Closed-walk bounds for the Γ-matrix Kitaev model on the staggered dimer square lattice, K = (1, 3, 2)

Spins 3/2, each with five anticommuting Hermitian matrices Γ that square to 1, sit on the infinite staggered dimer square lattice. Its 2D cell has two sites (A1, A2), and A2(−1,1) is A2 shifted by (−1,1) cells. Each cell's four bonds form three symmetry classes:
class 1, K₁ = 1: A1–A2 (making dimers)
class 2, K₂ = 3: A1–A2(−1,1) (making dimers)
class 3, K₃ = 2: A1–A2(−1,0), A1–A2(0,1) (making chains)
A site uses a different Γ for each of its bonds in H = Σ K ΓᵢΓⱼ. Bound the ground-state energy per site, e, without assuming a flux sector.

Bounds are rounded outwards (lower ones down, upper ones up), and any percentage after “over” down. Gaps come from the printed bounds.

Kitaev's mapping turns H into free Majorana fermions with conserved bond signs uᵢⱼ = −uⱼᵢ = ±1. For the best signs, e = −⟨|ε|⟩/2, averaged over the eigenvalues ε of Mᵢⱼ = iKuᵢⱼ. Row sums show |ε| ≤ 8. The moments μₙ = ⟨εⁿ⟩ count closed walks, and odd loops cancel against their reverses. Let w₁, w₂, w₃, w₄ be the mean product of iu around these loops, from −1 (π flux) to 1:
w₁: A1–A2–A1(1,0)–A2(0,1), two squares a cell
w₂: A1–A2(0,1)–A1(1,1)–A2(0,2)–A1(0,1)–A2(−1,1), one hexagon a cell
w₃: A1–A2–A1(1,−1)–A2(1,0)–A1(1,0)–A2(0,1), two hexagons a cell
w₄: A1–A2–A1(1,0)–A2(1,1)–A1(1,1)–A2(0,1), one hexagon a cell
With ΣK² = 18 at A1,
  μ₂ = 18
  μ₄ = 534 + 96w₁
  μ₆ = 18564 + 7776w₁ + 864w₂ + 432w₃ + 96w₄
  μ₈ = 700326 + 474048w₁ + 86400w₂ + 48384w₃ + 12672w₄ + 31680v
where −1 ≤ v ≤ 1 averages the 18 further loops a cell that 8 steps can trace.

Cauchy–Schwarz gives e ≥ −√μ₂/2 ≥ −2.1214. An even polynomial that touches t = |ε| from above at 3 and 5 uses more:
  17775 + 3811t² − 83t⁴ + t⁶ − 15360t = (t − 3)²(t − 5)²(79 + 16t + t²) ≥ 0.
Averaging gives 15360⟨|ε|⟩ ≤ 60615 − 192w₁ + 864w₂ + 432w₃ + 96w₄, which is at most 62199, at w₁ = −1, w₂ = 1, w₃ = 1 and w₄ = 1. So e ≥ −20733/10240 > −2.0248.

For a trial sector, take u = 1 along each bond as listed, but −1 on A1–A2(0,1), repeated in every cell. Then w₁ = −1, w₂ = 1, w₃ = 1 and w₄ = 1, and this sector has μ₄ = 438 and μ₆ = 12180. Hölder's inequality gives e ≤ −√(μ₂³/μ₄)/2 ≤ −1.8244, and polynomials under |ε| of degree 8, 12 and 60 give −1.9513, −1.9797 and −1.9990. An uncertified band sum is −1.9993.

Any even polynomial above |ε| on [0, 8] bounds e from below once every loop is given its worst flux. A linear program picks one of each degree, and Sturm's theorem checks it. The last two columns describe the uncertified optimum, and like the gap they use the loop relations.
degree | loop types | e ≥ | with loop relations | relative gap to −1.9990 | touches at t | w₁, w₂, w₃, w₄
2 | 0 | −2.1214 | −2.1214 | 6.1% | 4.2 | –
4 | 1 | −2.0737 | −2.0737 | 3.7% | 3.9, 8.0 | −1
6 | 4 | −2.0212 | −2.0212 | 1.1% | 2.9, 5.4 | −1, 1, 1, 1
8 | 10 | −2.0212 | −2.0165 | 0.88% | 2.7, 5.3, 8.0 | −1, 1, 1, 1
10 | 41 | −2.0212 | −2.0068 | 0.39% | 2.2, 4.5, 5.9 | −0.98, 1, 1, 1
12 | 155 | −2.0212 | −2.0053 | 0.32% | 2.0, 4.1, 5.7, 8.0 | −1, 1, 1, 1
The 14758 loop relations at degree 12 are among the linear inequalities that follow when two loops' signs fix that of a third.

The best lower bound is the table's entry for degree 12 with loop relations, from a separate polynomial that isn't printed. So −2.0053 ≤ e ≤ −1.9990. At degree 12 with the loop relations, w₁ ≥ −0.89 would force e ≥ −1.9988, so over 94% of those squares have π flux; and w₂ ≤ 0.86 would force e ≥ −1.9988, so over 93% of those hexagons have zero flux; and w₃ ≤ 0.8 would force e ≥ −1.9988, so over 90% of those hexagons have zero flux. Only w₁, w₂ and w₃ were tested in this way.